Completing the square for H₈⁷⁺ as an eclipsed trigonal dumbbell

Nucleus 1 (charge 1) is at (0,0,0.3); nucleus 2 (charge 1) is at (0,0,−0.3); nuclei 3–5 (charge 1) are at height z = 0.6, 0.3 from the z axis, at azimuths 0°, 120° and 240°; nuclei 6–8 (charge 1) are at height z = −0.6, 0.3 from the z axis, at azimuths 0°, 120° and 240°. They are held fixed. An electron in ℝ³, at distances r₁, …, r₈ from them, has H = −½Δ − 1/r₁ − … − 1/r₈ in atomic units. We bound its ground energy E from below by an inequality that holds point by point.

Bounds are rounded outwards (lower ones down, upper ones up). Gaps, and the percentages of them closed, come from the printed numbers.

For any real vector field F, ‖∇ψ + Fψ‖² ≥ 0 shows that E is at least the infimum of W = V + ½div F − ½|F|², V being H's potential. With unit vectors uᵢ pointing away from the nuclei, div uᵢ = 2/rᵢ. So F = u₁ + u₂ + u₃ + u₄ + u₅ + u₆ + u₇ + u₈ cancels V exactly, but reaches |F| = 8 far away and proves only E ≥ −32.

The point group D₃h makes the sites within {1,2} and {3–8} equivalent. The distances are
site | to 1 | to 2 | to 3 | to 4 | to 5 | to 6 | to 7 | to 8
1 | 0 | 0.6 | 0.424 | 0.424 | 0.424 | 0.949 | 0.949 | 0.949
3 | 0.424 | 0.949 | 0 | 0.520 | 0.520 | 1.2 | 1.31 | 1.31

Keep those cusps but let F = Σ fᵢuᵢ weaken with tᵢ = rᵢ/(rᵢ + 0.6). Then V + ½div F = Σ [(fᵢ − Zᵢ)/rᵢ + ½uᵢ·∇fᵢ], Zᵢ being the charges. Tuning the coefficients, and then searching among round ones nearby, gives
f₁ = 1 − 1.6t₁ − 1.3t₁² + 0.4t₁t₂ − 0.5t₁(t₃+t₄+t₅) + 0.1t₁(t₆+t₇+t₈),
f₃ = 1 − 1.1t₃ − 1.3t₃² − 0.1t₃t₁ − 0.2t₃t₂ + t₃(t₄+t₅) + 0.1t₃t₆ + 0.6t₃(t₇+t₈),
and the others by symmetry. Far away every t is 1, so Σ fᵢ = 2×(−2.7) + 6×1.6 = 4.2 and W = −8.82. At some nearer points, in floating point, with W from the two rounded columns before it:
point | all tᵢ | all fᵢ | V + ½div F | ½F² | W
centroid | 0.33 0.33 0.53 0.53 0.53 0.53 0.53 0.53 | 0.16 0.16 0.92 0.92 0.92 0.92 0.92 0.92 | −9.475 | 0.000 | −9.475
midway 1–3 | 0.26 0.56 0.26 0.41 0.41 0.64 0.65 0.65 | 0.46 −0.73 1.03 0.89 0.89 0.86 0.79 0.79 | −8.701 | 0.696 | −9.397
midway 3–4 | 0.36 0.60 0.30 0.30 0.43 0.67 0.67 0.68 | 0.23 −0.90 0.99 0.99 0.86 0.81 0.81 0.75 | −7.731 | 1.865 | −9.596
midway 1–6 | 0.44 0.26 0.56 0.59 0.59 0.44 0.50 0.50 | −0.23 0.40 0.94 0.88 0.88 0.99 0.91 0.91 | −9.123 | 0.830 | −9.953
midway 3–6 | 0.41 0.41 0.50 0.57 0.57 0.50 0.57 0.57 | −0.09 −0.09 1.00 0.89 0.89 1.00 0.89 0.89 | −8.168 | 1.783 | −9.951
At a nucleus W stays finite, but can depend on the direction of approach: −10.24 ± 0.03 at 1 and −8.69 ± 1.05 at 3. The lowest value that a search finds is −10.343, at the distances 0.77, 0.42, 1.2, 1.0, 1.0, 0.76, 0.45, 0.45 from the nuclei. Points prove nothing between them, so interval arithmetic covers space, up to symmetry, with about 70000 boxes, and proves W ≥ −10.35 in all of them and beyond. Hence E ≥ −10.35.

W is concave in the coefficients, so tuning them is a convex problem. The proved floors below come from unrounded coefficients, tuned with a penalty on their size and a margin far away to spare boxes; the last column is the optimum without those, on sample points and uncertified. If ten million boxes give no proof, the penalty is raised, and the table counts only the last try. Gaps are measured from the top of −9.9970 ≤ E ≤ −9.9954, which 17 Sturmian shells give in 2.1 s.
terms in fᵢ | coefficients | E ≥ | gap/(−E) | boxes | time | optimum
tᵢ | 2 | −12.3 | 23% | 6000 | 0.3 s | −12.2
up to tᵢ² | 4 | −10.9 | 9.1% | 200000 | 0.5 s | −10.89
up to tᵢ⁴ | 8 | −10.86 | 8.6% | 400000 | 1.1 s | −10.83
up to tᵢ², tᵢtⱼ | 12 | −10.16 | 1.6% | 2000000 | 15 s | −10.15
up to tᵢ³, tᵢtⱼ | 14 | −10.092 | 0.97% | 1000000 | 11 s | −10.083
up to tᵢ⁴, tᵢtⱼ, tᵢ²tⱼ, tᵢtⱼ² | 32 | −10.092 | 0.97% | 500000 | 4.8 s | −10.007
Row 6's own tuning proved only −10.11, so it shows the floor of an earlier field in its family.

From the optimum −10.89, two more powers of tᵢ close 7% of the gap, and the products tᵢtⱼ instead close 83%. Leaving out one product and its symmetric partners lowers the optimum −10.15 to −10.20 for t₁t₃ (0.424 apart), −10.19 for t₁t₆ (0.949 apart), −10.19 for t₃t₆ (1.2 apart) and −10.19 for t₃t₇ (1.31 apart), but widens the fourth row's optimal gap by under a fifth for t₁t₂ (0.6 apart) or t₃t₄ (0.520 apart).